²⁹Si in the d5/2–s1/2–d3/2 shell model with a Gaussian force, spin 3/2

²⁹Si is modelled as six protons and seven neutrons outside an inert ¹⁶O core, in the finite basis of the orbits 0d5/2, 1s1/2 and 0d3/2 at ε = 0, 0.9 and 5.1 MeV. They interact only through the force v exp(−r₁₂²/b²), for oscillator orbitals of length b, with v = −30, −30, 6 and 6 MeV in triplet-even, singlet-even, triplet-odd and singlet-odd states. Bound E, the lowest of the 10,177 levels with spin I = 3/2.

Bounds are rounded outwards (lower ones down, upper ones up). Gaps come from the printed numbers.

Diagonal elements of the interaction V, in MeV:
d5/2–d5/2, J = 0…5: −2.31, −1.21, −0.68, −1.12, −0.30, −2.35
d5/2–s1/2, J = 2, 3: −0.76, −2.32 (T = 0) and −1.28, 0.28 (T = 1)
d5/2–d3/2, J = 1…4: −3.13, −1.85, −0.94, −2.35 (T = 0) and 0.43, −0.17, 0.21, −1.84 (T = 1)
s1/2–s1/2, J = 0, 1: −2.44, −2.44
s1/2–d3/2, J = 1, 2: −2.32, −1.28 (T = 0) and 0.28, −0.76 (T = 1)
d3/2–d3/2, J = 0…3: −1.40, −1.21, −0.35, −1.93
Between J = 0 pairs in d5/2, s1/2, d3/2, V ≈ [−2.31, −0.80, −2.23; −0.80, −2.44, −0.66; −2.23, −0.66, −1.40].

Average over all determinants of protons (d5/2)⁶, neutrons (d5/2)⁶ (s1/2)¹. Pair counts times means of the unrounded V, isospin 0 then 1, are 21·(−1.779) + 45·(−0.561) for d5/2–d5/2 and 3·(−1.668) + 9·(−0.371) for d5/2–s1/2. With Σε = 0.9, this centroid, taken without regard to spin, is −70.05.

H is the sum over 78 pairs of V + (ε₁ + ε₂)/12, whose lowest eigenvalues, with their (J, T), are at least −4.349 (0, 1), −4.332 (1, 0), −3.071 (3, 0) and −2.916 (2, 1). So E ≥ 78·(−4.349) ≥ −339.23. By Sasaki's bound one pair state holds at most (13 − 1)/2 = 6 pairs, so filling the multiplets gives E ≥ 18·(−4.349) + 18·(−4.332) + 42·(−3.071) ≥ −285.24.

Minimizing ⟨H⟩ over two-body density matrices that obey necessary conditions gives a lower bound. Coupled to good angular momentum, the matrix has 63 entries, with ⟨I²⟩ = 15/4 (which fixes the spin only on average) and ⟨T²⟩ ≥ 3/4. D, Q and G require ⟨O†O⟩ ≥ 0 for O = aa, a†a† and a†a, and T1 and T2 require ⟨O†O + OO†⟩ ≥ 0 for a†a†a† and a†a†a, in blocks labelled by the rank and isospin of O. Where a row's optimum clearly violates a block not yet imposed, one is named.
conditions | blocks, largest size | E ≥ | gap | violated eigenvalue | time
D | 10, 5 | −271.27 | 2437% | G(1, 0): −12 | 40 ms
DQ | 20, 5 | −196.05 | 1489% | G(1, 0): −4.5 | 50 ms
DG | 22, 8 | −87.44 | 119% | Q(3, 0): −0.17 | 70 ms
DQG | 32, 8 | −86.21 | 104% | T2(3/2, 1/2): −0.17 | 90 ms
+T1 | 45, 22 | −85.33 | 93% | T2(5/2, 1/2): −0.11 | 0.2 s
+T2 | 60, 66 | −83.05 | 64% | – | 1 s
From above, diagonalization (74,476 states, 30 s) gives −77.98. So −83.05 ≤ E ≤ −77.98 MeV, with the lower bound from the +T2 row, whose own certificate isn't printed. Gaps to that upper bound are shares of 7.93 MeV, the trial state's gain below the centroid.

In the trial state, the DQG certificate's squares make up its gap of 8.23 MeV (G 86%, Q 12%, D 2%). Of its 12 G blocks, these matter most. Listed, from unrounded values, are the lowest eigenvalue at the DQ optimum, the MeV lost if the block is dropped, its squares' value in the trial state, and the main transitions in its leading square.
block | eigenvalue | loss | value | transitions
(1, 0) | −4.50 | 27 | 0.78 | 47% d3/2→d5/2, 16% s1/2→s1/2, 13% d3/2→d3/2
(1, 1) | −2.14 | 12 | 2.16 | 47% d3/2→d5/2, 22% d5/2→d5/2, 15% s1/2→s1/2
(2, 1) | −1.00 | 3.1 | 1.06 | 35% d3/2→d5/2, 23% d3/2→s1/2, 18% s1/2→d5/2
(3, 0) | −3.37 | 2.2 | 1.03 | 48% d3/2→d5/2, 18% d5/2→s1/2, 16% d3/2→d3/2
(2, 0) | −3.89 | 1.6 | 0.82 | 43% d3/2→d5/2, 33% d3/2→s1/2, 10% s1/2→d3/2
(3, 1) | −0.85 | 0.70 | 0.98 | 26% d5/2→d5/2, 23% d3/2→d5/2, 22% d5/2→s1/2
(4, 0) | −2.03 | 0.18 | 0.23 | 76% d3/2→d5/2, 24% d5/2→d3/2

The orbits' occupations (uncertified), and the number of pairs in the fullest J = 0 isotriplet:
optimum | d5/2 | s1/2 | d3/2 | pairs
DQ | 6.27 | 2.00 | 4.73 | 35.08
DQG | 8.08 | 2.81 | 2.11 | 3.19
+T1 | 8.14 | 2.85 | 2.01 | 3.14
+T2 | 8.55 | 3.02 | 1.44 | 2.99
diagonalization | 8.34 | 2.86 | 1.80 | 2.75

With ⟨H⟩ ≤ −77.97 (just above the upper bound) added, the last rung proves that the lowest state has, on average, 6.20 to 11.20 nucleons in d5/2, 0.42 to 4.00 in s1/2 and 0.06 to 3.75 in d3/2. So d5/2 holds at least 0.80 fewer than the 12 of simple filling.